Vibrational levels v = 0 to 5 of ²⁰²Hg¹²⁷I

The ²Σ⁺ state of ²⁰²Hg¹²⁷I, not rotating and with electron spin ignored, is modelled in cm⁻¹ on the whole line by

H = −0.7008 d²/dx² + V, V = 4214y² + 150y³ − 160y⁴ − 90y⁵ + 210y⁶, y = 1 − e⁻ˣ < 1.

Here x = 1.8(r − 2.832) for a bond length r in Å, and the reduced mass 77.935 u gives the kinetic coefficient K = 0.7008. V was fitted to B3LYP/def2-TZVPP energies from 2.62 to 3.20 Å (rms error 0.1 cm⁻¹ about its unrounded minimum) and made to keep a single well outside that range; the rounded numbers define H.

Enclose the eigenvalues E₀ < … < E₅. Could a single Morse curve have these 6 levels? All claims are about this model, not about experiment.

Bounds, including derived ones and any figure marked "at least", are rounded outwards (lower ones down, upper ones up). Unless stated otherwise, widths and differences come from the printed numbers.

A lower bound on E₅ from a trial function needs one on E₆ first. The Morse curve M = 4160(y + 0.004)² − 4 lies under V, since V − M ≈ 3.933 − 33.28y + 54y² + 150y³ − 160y⁴ − 90y⁵ + 210y⁶ is never negative for y ≤ 1 (Sturm's theorem). Its levels, 108.4195(v + ½) − 0.7008(v + ½)² − 4, are lower bounds by the min–max principle: E₀ ≥ 50.0, E₁ ≥ 157.0, E₂ ≥ 262.6, E₃ ≥ 366.8, E₄ ≥ 469.6, E₅ ≥ 571.1 and E₆ ≥ 671.1.

As trial functions take φ_v = exp(−(77 − v)x − 77.4e⁻ˣ) L_v^(154 − 2v)(154.8e⁻ˣ), with L a Laguerre polynomial. They are the eigenfunctions of a Morse curve close to 4198.3(y + 0.00129)², and their mean energies ε and variances σ² are rational. Kato's inequalities, ε − σ²/(β − ε) ≤ E_v ≤ ε + σ²/(ε − α) for E_(v−1) ≤ α < ε < β ≤ E_(v+1), pass each level's best bound so far to its neighbour. Going down, the first step is 576.57258 − 2.7216/(671.1 − 576.57258) for E₅. Going up from E₀ ≤ 54.1585, the first step is 161.43502 + 0.8709/107.27652 for E₁.

v | ε | σ² | lower | upper
0 | 54.15848 | 0.4501 | 54.1542 | 54.1585
1 | 161.43502 | 0.8709 | 161.4267 | 161.4432
2 | 267.31116 | 0.7805 | 267.3036 | 267.3186
3 | 371.79051 | 0.7702 | 371.7830 | 371.7979
4 | 474.87654 | 1.3009 | 474.8637 | 474.8892
5 | 576.57258 | 2.7216 | 576.5437 | 576.5994

Lehmann's method uses all functions at once: if (H − λ)(H − 671.1) is negative on a j-dimensional space, at least j levels lie between λ and 671.1, and as at most 6 lie below that, E_(6−j) > λ. Take exp(−(72 + k)x − 77.4e⁻ˣ) for k = 0, …, N − 1, which span φ₀ to φ₅ at N = 6. With Ritz values from above, the widths, in parts per million of the fundamental (107.3 cm⁻¹), are as follows. The first row is the table above, and the others are taken before rounding. Only the first row's time includes optimizing the exponents.

functions | E₀ | E₁ | E₂ | E₃ | E₄ | E₅ | time
one each | 40 | 150 | 140 | 140 | 240 | 520 | 600 ms
N = 6 | 0.0030 | 0.19 | 3.2 | 17 | 45 | 220 | 7 ms
N = 10 | <0.001 | <0.001 | <0.001 | <0.001 | 0.014 | 0.20 | 10 ms
N = 14 | <0.001 | <0.001 | <0.001 | <0.001 | <0.001 | <0.001 | 10 ms

Combining the same 6 functions divides the width by 13000 for E₀, and by 2.4 for E₅. For v = 1 and 2, ε is provably below E_v (by up to 0.0011), so the mean alone would have been a false upper bound. The best of these enclosures for ²⁰²Hg¹²⁷I, rounded outwards, are:

v | E_v | E_v − 2E_(v−1) + E_(v−2)
0 | [54.15461, 54.15462] | –
1 | [161.43513, 161.43514] | –
2 | [267.31221, 267.31222] | [−1.40346, −1.40342]
3 | [371.78997, 371.78998] | [−1.39934, −1.39930]
4 | [474.87233, 474.87234] | [−1.39542, −1.39538]
5 | [576.56300, 576.56301] | [−1.39171, −1.39167]

A Morse spectrum has equal second differences, so these levels are not one. Extrapolating it from the lowest three gives 10E₂ − 15E₁ + 6E₀ for v = 5. That lies in [576.52266, 576.52297], and is too low by at least 0.040 cm⁻¹.

Gaps and ratios use the printed bounds unless stated. Intermediate decimals and uncertified values are each rounded from full precision.